Moment bounds for ions of spin 1/2 and 3/2 joined by a ligand at 100°

The cluster has six orbitals and eight electrons, with model parameters in eV:
- ion A: orbital d₁ at ε = −1; U = 5
- ligand L: orbitals x and y at ε = −8; U = 4, J = 0.8
- ion B: orbitals d₁, d₂ and d₃ at ε = −7.8; U = 5, J = 0.8
Each atom has Σ εᵢnᵢ + U Σ nᵢ↑nᵢ↓, plus Kanamori's (U − 5J/2)nᵢnⱼ − 2J Sᵢ·Sⱼ + J(c†ᵢ↑c†ᵢ↓cⱼ↓cⱼ↑ + h.c.) for each pair of its orbitals. The hopping −t Σσ (c†ᵢσ cⱼσ + h.c.) has t = 0.77 for A(d₁)–L(x); t = −0.77 for B(d₁)–L(x); t = 0.64 for A(d₁)–L(y) and B(d₁)–L(y).

E(S) is this finite model's lowest energy with total spin S, measured from −32.6 eV, the rounded minimum without hopping. Do high-degree operators on single atoms or bilinears between atoms give the better lower bound?

Bounds are rounded outwards (lower ones down, upper ones up). Gaps and percentages come from the printed numbers, and those marked ≤ are rounded up.

Writing n(s) for n electrons with spin s, the interacting atoms have these lowest energies at and near their fillings:
- A: 0(0) at 0; 1(1/2) at −1; 2(0) at 3
- L: 2(0) at −12.8; 2(1) at −14.4; 3(1/2) at −16; 4(0) at −16
- B: 2(0) at −11.4; 2(1) at −13; 3(1/2) at −13.2; 3(3/2) at −15.6; 4(0) at −10; 4(1) at −11.6

Without hopping, a lowest state has 1(1/2) on A, 4(0) on L and 3(3/2) on B, at −1 − 16 − 15.6. With it, numerical eigenvectors give E(0) ≤ 1.6226, E(1) ≤ −0.46866 and E(2) ≤ −0.46888. For certified lower bounds we minimize ⟨H⟩ over symmetric moments that make ⟨X†Y⟩ positive semidefinite for X and Y in one list for the whole cluster, in a state annihilated by Σnᵢ − 8, by the total Sᶻ − S and S⁺, and by operators that lead to an impossible sector. The list always has 1, c, c† and the bilinears within each atom.

One route adds the bilinears between atoms, which gives the D, Q and G conditions. The other makes each interacting atom's density matrix positive, and adds the spin-½ parts of its cubic operators c†cc and quintic ones c†c†ccc, with adjoints, in which just one orbital, a hopping one, appears an odd number of times. For example, with L's orbitals numbered in order, the commutator of c₁↑ with that atom's energy is −8c₁↑ + 4n₁↓c₁↑ + 1.6n₂↑c₁↑ + 2.4n₂↓c₁↑ − 0.8S⁻₂c₁↓ + 0.8c†₁↓c₂↓c₂↑. Spin dressing adds Sᶻc↑ + S⁻c↓, with an ion's spin and another atom's hopping electron.

constraints | moments for each S | seconds | E(1) ≥ | E(2) ≥ | gap/|E(1)|
atomic density matrices | 165, 165 | 0.6 | −0.5479 | −0.4726 | 17%
those + cubic | 315, 315 | 1.4 | −0.4839 | −0.46889 | 3.3%
those + cubic + quintic | 827, 827 | 7.5 | −0.4830 | −0.46889 | 3.1%
DQG | 278, 278 | 0.6 | −0.46867 | −0.46889 | ≤0.01%
DQG + atomic density matrices | 323, 323 | 1.4 | −0.46867 | −0.46889 | ≤0.01%
both routes | 923, 923 | 11 | −0.46867 | −0.46889 | ≤0.01%
both + spin dressing | 1227, 1227 | 22 | −0.46867 | −0.46889 | ≤0.01%

For the triplet, which hopping takes down to −0.469 eV, DQG ends within 0.01 meV, while the atomic route leaves 14.34 meV. These are some uncertified optimal moments for S = 1, each rounded on its own, where a hop is Σσ (c†c + h.c.).

mean of | first row | with cubic | DQG | last row | trial state, symmetrized
electrons in A(d₁) | 1.000 | 1.026 | 1.051 | 1.051 | 1.051
electrons in L(x) | 1.888 | 1.932 | 1.939 | 1.939 | 1.939
electrons in L(y) | 1.976 | 1.955 | 1.960 | 1.960 | 1.960
electrons in B(d₁) | 1.000 | 1.045 | 1.051 | 1.051 | 1.051
electrons in B(d₂) | 1.068 | 1.021 | 1.000 | 1.000 | 1.000
spin squared on A | 0.750 | 0.730 | 0.712 | 0.712 | 0.712
spin squared on B | 3.510 | 3.598 | 3.661 | 3.661 | 3.661
hop A(d₁)–L(x) | 0.587 | 0.375 | 0.345 | 0.345 | 0.345
hop A(d₁)–L(y) | 0.154 | 0.296 | 0.274 | 0.274 | 0.274
hop L(x)–B(d₁) | −0.582 | −0.360 | −0.345 | −0.345 | −0.345
hop L(y)–B(d₁) | 0.149 | 0.284 | 0.273 | 0.273 | 0.273
spin product of A and B | −1.107 | −1.146 | −1.166 | −1.166 | −1.166

Scaling every hopping changes the comparison as follows, leaving out S = 2 (within 1 meV throughout).

S | factor | E(S) ≤ | with cubic | gap | DQG | gap
1 | 0.25 | −0.031181 | −0.031251 | 0.22% | −0.031182 | ≤0.01%
1 | 0.5 | −0.12303 | −0.1242 | 0.95% | −0.12304 | ≤0.01%
1 | 2 | −1.62706 | −1.793 | 10% | −1.62710 | ≤0.01%
1 | 4 | −5.1375 | −5.712 | 11% | −5.1481 | 0.21%